Building the Kantorovich potential of three electrons on 6 sites of a square lattice

A finite lattice model has three electrons, at most one per site. The sites are A (1,0), B (1,1), C (0,2), D (1,2), E (1,3), F (1,4):

    A
    B
  C D
    E
    F

The softened Coulomb pair energy 200/√(r² + 1) is rounded to w = 141, 115, 89, 82, 63, 49 at squared distances r² = 1, 2, 4, 5, 9, 16. The mean occupations are ρ = A 0.6, B 0.6, C 0.4, D 0.2, E 0.4, F 0.8. A plan is a mixture of configurations (lists of occupied sites) with these means, and V is the least mean repulsion of any plan. No quantum state with these occupations has less.

The pair energies are
    B   C   D   E   F
A 141  82  89  63  49
B     115 141  89  63
C         141 115  82
D             141  89
E                 141

Given any potential u on the sites, call a configuration's repulsion minus its sum of u its net energy. If c is the lowest of the 20 net energies, averaging gives V ≥ c + Σ u_i ρ_i. Start from the Hartree potential Σ_{j≠i} w_ij ρ_j, rounded: u = A 200, B 245, C 258, D 322, E 278, F 174. The lowest is ADE, with c = 293 − 200 − 322 − 278 = −507, so V ≥ −507 + 685 = 178.

If every lowest configuration has at most k electrons in a set S, but ρ(S) > k, raising u on S by δ gains δ(ρ(S) − k), until a fuller configuration ties. Each step scans many sets for an S with a large gain. It lists the configurations that are lowest, then one that ties with them soonest and its present net energy. A site written twice counts double, and is raised by 2δ.
1. S = ABCF has ρ = 2.4 but gets 1 from ADE. ACE has 2 there, at 260 − 200 − 258 − 278 = −476, so δ = 31. Now u = (231, 276, 289, 322, 278, 205), c = −538, V ≥ 221.4.
2. S = ABEF has ρ = 2.4 but gets 2 from ACE, ADE. ABE has 3 there, at 293 − 231 − 276 − 278 = −492, so δ = 46. Now u = (277, 322, 289, 322, 324, 251), c = −630, V ≥ 239.8.
3. S = BCF has ρ = 1.8 but gets at most 1 from ABE, ACE, ADE. BCE has 2 there, at 319 − 322 − 289 − 324 = −616, so δ = 14. Now u = (277, 336, 303, 322, 324, 265), c = −644, V ≥ 251.
4. S = AF has ρ = 1.4 but gets at most 1 from ABE, ACE, BCE, BCF. ADF has 2 there, at 227 − 277 − 322 − 265 = −637, so δ = 7. Now u = (284, 336, 303, 322, 324, 272), c = −651, V ≥ 253.8.
5. S = EF has ρ = 1.2 but gets 1 from ABE, ACE, ADF, BCF. BEF has 2 there, at 293 − 336 − 324 − 272 = −639, so δ = 12. Now u = (284, 336, 303, 322, 336, 284), c = −663, V ≥ 256.2.
6. S = AABCEFF has ρ = 4.2 but gets 4 from ABE, ACE, ADF, BCF, BEF. ACF has 5 there, at 213 − 284 − 303 − 284 = −658, so δ = 5. Now u = (294, 341, 308, 322, 341, 294), c = −683, V ≥ 257.2.

The lowest configurations can now be mixed into ρ, and such a plan attains the bound:
probability | configuration | repulsion | sum of u
0.2 | ABE | 141 + 63 + 89 = 293 | 976
0.2 | ACF | 82 + 49 + 82 = 213 | 896
0.2 | ADF | 89 + 49 + 89 = 227 | 910
0.2 | BCF | 115 + 63 + 82 = 260 | 943
0.2 | BEF | 89 + 63 + 141 = 293 | 976
Hence V = 0.2·293 + 0.2·213 + 0.2·227 + 0.2·260 + 0.2·293 = 257.2, which is 85.24 below the mean field, Σ_{i<j} w_ij ρ_i ρ_j = 342.44. Relative to that 85.24, the gap was 93% initially, 42% after step 1, 7.3% after step 3 and 1.2% after step 5.

Since c doesn't depend on ρ, the same u is a tangent bound for every other density:
charge moved | tangent bound | exact | an optimal plan
0.2 from D to A | 257.2 − 0.2·28 = 251.6 | 253 | 0.4 ACF + 0.2 ABE + 0.2 ABF + 0.2 BEF
0.4 from B to E | 257.2 + 0.4·0 = 257.2 | 274.2 | 0.2 ACE + 0.2 ADF + 0.2 AEF + 0.2 BEF + 0.2 CEF
0.4 from C to B | 257.2 + 0.4·33 = 270.4 | 277 | 0.4 ABF + 0.2 ABE + 0.2 BDF + 0.2 BEF
0.4 from F to C | 257.2 + 0.4·14 = 262.8 | 277 | 0.4 BCF + 0.2 ABE + 0.2 ACD + 0.2 ACE